A two-dimensional donor in a disc with a harmonic potential: Temple and Lehmann bounds

In effective atomic units, H = −½∇² − 2/r + 0.125r² acts in the 2D continuum region r < 2, with ψ = 0 at r = 2. States go as e^(imφ). Enclose E, the second level with m = −1. Levels are counted within that sector.

Bounds, including intermediate ones, are rounded outwards (lower ones down, upper ones up). Gaps and percentages come from the printed numbers.

If E < ρ ≤ E₃, the third level, then (H − E)(H − ρ) ≥ 0. That gives Temple's E ≥ ⟨H⟩ − variance/(ρ − ⟨H⟩) whenever ⟨H⟩ < ρ. The term 0.125r² is at least 0. Removing the wall at r = 2 lowers every level, to the Coulomb level n = 1 + 5/2 = 7/2, so E₃ ≥ −2²/(2·3.5²) ≥ −0.1633. A share 0.26 of the kinetic energy holds −2/r above its level n = 3/2, −(8/9)/0.26. The other 0.74 sees the empty cavity, whose third level exceeds 12.93, so E₃ ≥ 0.74·12.93 − (8/9)/0.26 ≥ 6.149. The tangent 2/r ≤ (3/8)/r² + 8/3 turns the empty cavity's Bessel order 1 into 1/2. That function's third positive zero exceeds 9.424, so E₃ ≥ 9.424²/8 − 8/3 ≥ 8.434. Rounding down, take ρ = 8.4.

Put r = 2x and write the radial function as r f(x). On 0 < x < 1,
  Hf = [−x f″ − 3f′ − (8 − 4x³)f]/(8x).
The measure is x³ dx, and f needs f(1) = 0. The first three basis functions are
  f₁ = 1 − x,  Hf₁ = −(5/8)/x + 1 + ½x² − ½x³
  f₂ = x − x²,  Hf₂ = −(3/8)/x + x + ½x³ − ½x⁴
  f₃ = x² − x³,  Hf₃ = −1 + (7/8)x + x² + ½x⁴ − ½x⁵
i, j | ⟨fᵢ, fⱼ⟩ | ⟨fᵢ, Hfⱼ⟩ | ⟨Hfᵢ, Hfⱼ⟩
1, 1 | 1/60 | 1/1120 | 1303/40320
1, 2 | 1/105 | 41/10080 | 2573/63360
2, 2 | 1/168 | 13/2016 | 24313/443520
1, 3 | 1/168 | 11/2520 | 38033/887040
2, 3 | 1/252 | 353/55440 | 47557/768768
3, 3 | 1/360 | 1433/221760 | 47679/640640

The 2×2 secular equation 216ε² − 897ε − 274 = 0 has roots −0.28579 and 4.4386 (rounded up), so E ≤ 4.4386. Lehmann's vector, which maximizes the Temple bound, is near
  f = f₁ − 3f₂ = 1 − 4x + 3x²,
  Hf = (1/2)/x + 1 − 3x + ½x² − 2x³ + (3/2)x⁴,
with ⟨H⟩ = 29/11 ≈ 2.636 and variance 14.59. Subtracting 14.59/5.764 ≈ 2.531 gives E ≥ 0.10.
The 3×3 secular equation 11616ε³ − 183480ε² + 466427ε + 165480 = 0 has roots −0.31497, 3.6215 and 12.489 (rounded up), so E ≤ 3.6215. Lehmann's vector is near
  f = 8f₁ − 23f₂ + 13f₃ = 8 − 31x + 36x² − 13x³,
  Hf = (29/8)/x − 5 − (93/8)x + 17x² − (31/2)x³ + 18x⁴ − (13/2)x⁵,
with ⟨H⟩ = 12117/3344 ≈ 3.6235 and variance 0.7035. Subtracting 0.7035/4.777 ≈ 0.1473 gives E ≥ 3.476.

More polynomials close the gap, which is given relative to Δ = E₃ − E ≈ 6.46:
functions | Ritz upper | Temple with Ritz's vector | Lehmann lower | gap/Δ | seconds
2 | 4.5 | −0.4 | 0.1 | 0.68 | 0.002
3 | 3.63 | 3.47 | 3.47 | 0.025 | 0.003
4 | 3.608 | 3.453 | 3.550 | 0.0090 | 0.004
5 | 3.59555 | 3.59459 | 3.59513 | 6.5e-5 | 0.006
7 | 3.5955196 | 3.5955127 | 3.5955172 | 3.7e-7 | 0.008
9 | 3.5955194222 | 3.5955194044 | 3.5955194163 | 9.1e-10 | 0.01

The lower bound that each floor gives, with three functions (the last is min Hψ/ψ for a polynomial with two nodes):
floor | ρ | Lehmann
free atom | −0.1633 | no bound
shared kinetic energy | 6.149 | 3.350
inverse-square tangent | 8.434 | 3.479
local energy | 10.05 | 3.515
At ρ = 8.4, raising the lower bound from 3.47 to 3.5955194163 closes 78% of the 3-function gap.

Local-energy bounds on the lowest level at four values of m:
m | lower | upper
0 | −7.9883 | −7.9882
1 | −0.3157 | −0.3156
2 | 1.7058 | 1.7059
3 | 3.7202 | 3.7203
So E lies above the lowest levels of m = 0, 1 and 2, and below every level of m = 3.